Spin conditions in density-matrix bounds: PCl⁺, (7e, 6o)

The bond length is set to 1.92 Å. H is the Coulomb Hamiltonian of 7 electrons in the 6 natural orbitals of a ²B₁ CASSCF/cc-pVTZ solution, with 12 inner orbitals (8 a₁, 2 b₁, 2 b₂) kept full. This finite model is defined by its integrals in double precision, and its lower bounds say nothing about the continuum.

Orbitals (C2v labels; main atomic weights):
1 (b₁): Cl 3pπ
2 (a₁): σ; Cl 3p 68%, P 3p 22%
3 (b₂): π; Cl 3p 83%, P 3p 15%
4 (b₁): P 3pπ
5 (b₂): π*; P 3p 55%, Cl 3p 14%, non-valence 31%
6 (a₁): σ*; P 3p 35%, Cl 3p 26%, non-valence 29%

The determinant Φ with occupations |222100⟩ and unpaired spins up lies at −799.9294 hartree. E is H's lowest doublet eigenvalue, in millihartree (mEh) from there, and −E will be called the correlation energy. How much does each way of imposing the spin tighten the lower bound, and can the bounds order the doublet and the quartet of this H?

Energy bounds are rounded outwards (lower ones down, upper ones up). The gaps and percentages that follow come from the printed numbers.

⟨H⟩ is linear in the one- and two-electron density matrices (the moments), so its minimum under conditions that every state obeys is a lower bound, here certified in interval arithmetic. The minimizing moments are called the optimum. With annihilators a, occupations n = a†a and their total N, ⟨B†B⟩ ≥ 0 for any linear combination B of monomials aa (D), a†a† (Q) or a†a (G). For aaa (T1) or a†aa (T2), the three-electron terms cancel in ⟨B†B + BB†⟩ ≥ 0. T2′ is ⟨B†B + CC†⟩ ≥ 0, where C is of type a†aa and B adds single annihilators to it.

Full CI (54 ²B₁ functions) gives a state Ψ with the leading weights |222100⟩ 0.963, |211111⟩ 0.011, |220120⟩ 0.0088, |202102⟩ 0.0056, |121210⟩ 0.0038, |112201⟩ 0.0028 and occupations 1.992, 1.969, 1.964, 1.007, 0.038, 0.029. Ψ proves E ≤ −47.306 and is numerically exact, so a lower bound's gap to that is its own slack. The lowest quartet (⁴B₁, led by |221110⟩ 0.976, |201112⟩ 0.0070) is at most 234.584 and the lowest sextet (⁶A₁, led by |121111⟩ 0.985, |111112⟩ 0.015) is at most 665.0.

With only ⟨X(N − 7)⟩ = 0, for X = 1 or a†a, every spin is admitted. ⟨X(S_z − 1/2)⟩ = 0 admits every S ≥ 1/2. ⟨S²⟩ = 3/4 can also be put on spin-averaged moments. One can also fix ⟨S²⟩ together with any S_z of the doublet. In the top component, S_z = 1/2, which is Ψ's and has 4 ↑ and 3 ↓ electrons, ⟨S₋S₊⟩ = 3/4 − 1/2×3/2 = 0, so ⟨XS₊⟩ = 0 as well.

Lower bounds on E, with gaps over the correlation energy:
imposed | moments | DQG | DQG+T1 | DQG+T1+T2′ | seconds | ⟨S²⟩ at DQG
no spin | 120 | −52.24 (10%) | −49.45 (4.5%) | −47.532 (0.48%) | 0.05/0.1/0.4 | 0.75
S², averaged | 120 | −52.23 (10%) | −49.240 (4.1%) | −47.529 (0.47%) | 0.06/0.08/0.3 | 0.75
S_z = 1/2 alone | 276 | −49.46 (4.6%) | −48.193 (1.9%) | −47.447 (0.30%) | 0.2/0.3/1.1 | 0.75
S², S_z = 1/2, S₊ | 276 | −49.279 (4.2%) | −48.179 (1.8%) | −47.441 (0.29%) | 0.1/0.2/1.1 | 0.75

The top component closes 60% of the averaged DQG gap.

Even in the top component, the DQG optimum violates T1, for example on orbitals 2 [σ], 3 [π], 5 [π*] and 6 [σ*]. Take B₁ = a₆↓a₅↑a₃↓ and B₂ = a₆↓a₆↑a₂↓ (braces are anticommutators).
rounded mean of | Ψ | DQG
{B₁†, B₁} = n₃↓n₅↑n₆↓ + (1−n₃↓)(1−n₅↑)(1−n₆↓) = 1 − n₃↓ − n₅↑ − n₆↓ + n₃↓n₅↑ + n₃↓n₆↓ + n₅↑n₆↓ | 0.0076 | 0.0075
{B₂†, B₂} = n₂↓n₆↑n₆↓ + (1−n₂↓)(1−n₆↑)(1−n₆↓) | 0.0027 | 0.0004
{B₁†, B₂} = [n₆↓ + (1−n₆↓)]a†₃↓a†₅↑a₆↑a₂↓ = a†₃↓a†₅↑a₆↑a₂↓ | −0.0036 | −0.0055
In the last column the cross term's size exceeds the Cauchy–Schwarz limit √(0.0075×0.0004) = 0.0017. For B = B₁ + 2B₂, ⟨B†B + BB†⟩ = 0.0075 + 4×0.0004 − 4×0.0055 = −0.0129, against 0.0040 in Ψ. Alone, this 2×2 block gives E ≥ −49.102, closing 9.0% of the gap.

There too, the DQG optimum violates T2, for example on orbitals 2 [σ], 3 [π], 5 [π*] and 6 [σ*]. Take B₁ = a†₅↑a₅↓a₂↓ and B₂ = a†₆↑a₅↓a₃↓.
rounded mean of | Ψ | DQG
{B₁†, B₁} = n₂↓(1−n₅↑)n₅↓ + (1−n₂↓)n₅↑(1−n₅↓) = n₅↑ − n₂↓n₅↑ + n₂↓n₅↓ − n₅↑n₅↓ | 0.0076 | 0.0070
{B₂†, B₂} = n₃↓n₅↓(1−n₆↑) + (1−n₃↓)(1−n₅↓)n₆↑ | 0.0024 | 0.0005
{B₁†, B₂} = −[n₅↓ + (1−n₅↓)]a†₂↓a†₆↑a₅↑a₃↓ = −a†₂↓a†₆↑a₅↑a₃↓ | 0.0036 | 0.0055
In the last column the cross term's size exceeds the Cauchy–Schwarz limit √(0.0070×0.0005) = 0.0019. For B = B₁ − B₂, ⟨B†B + BB†⟩ = 0.0070 + 0.0005 − 2×0.0055 = −0.0035, against 0.0028 in Ψ. Alone, this 2×2 block gives E ≥ −49.157, closing 6.2% of the gap.

With averaged moments, the DQG optimum violates T1, for example on orbitals 4 [P 3pπ] and 6 [σ*]. For B = a₆↑a₄↓a₄↑, {B†, B} = n₄↑n₄↓n₆↑ + (1−n₄↑)(1−n₄↓)(1−n₆↑) = 1 − n₄↑ − n₄↓ − n₆↑ + n₄↑n₄↓ + n₄↑n₆↑ + n₄↓n₆↑ has the mean 0.002 in the averaged Ψ, but −0.004 in that optimum.

The quartet is bounded with averaged moments and ⟨S²⟩ = 15/4. With the top component's bounds and the two trial energies, that encloses its height above the doublet.
conditions | quartet ≥ | at least | at most
DQG | 202.2 | 202.2 − (−47.306) = 249.506 | 234.584 − (−49.279) = 283.863
DQG+T1 | 213.3 | 213.3 − (−47.306) = 260.606 | 234.584 − (−48.179) = 282.763
DQG+T1+T2′ | 214.82 | 214.82 − (−47.306) = 262.126 | 234.584 − (−47.441) = 282.025
DQG proves that the doublet is the lower of the two in these orbitals, and the last rung pins the splitting to a width of 19.899, or 7.1% of the trial energies' difference.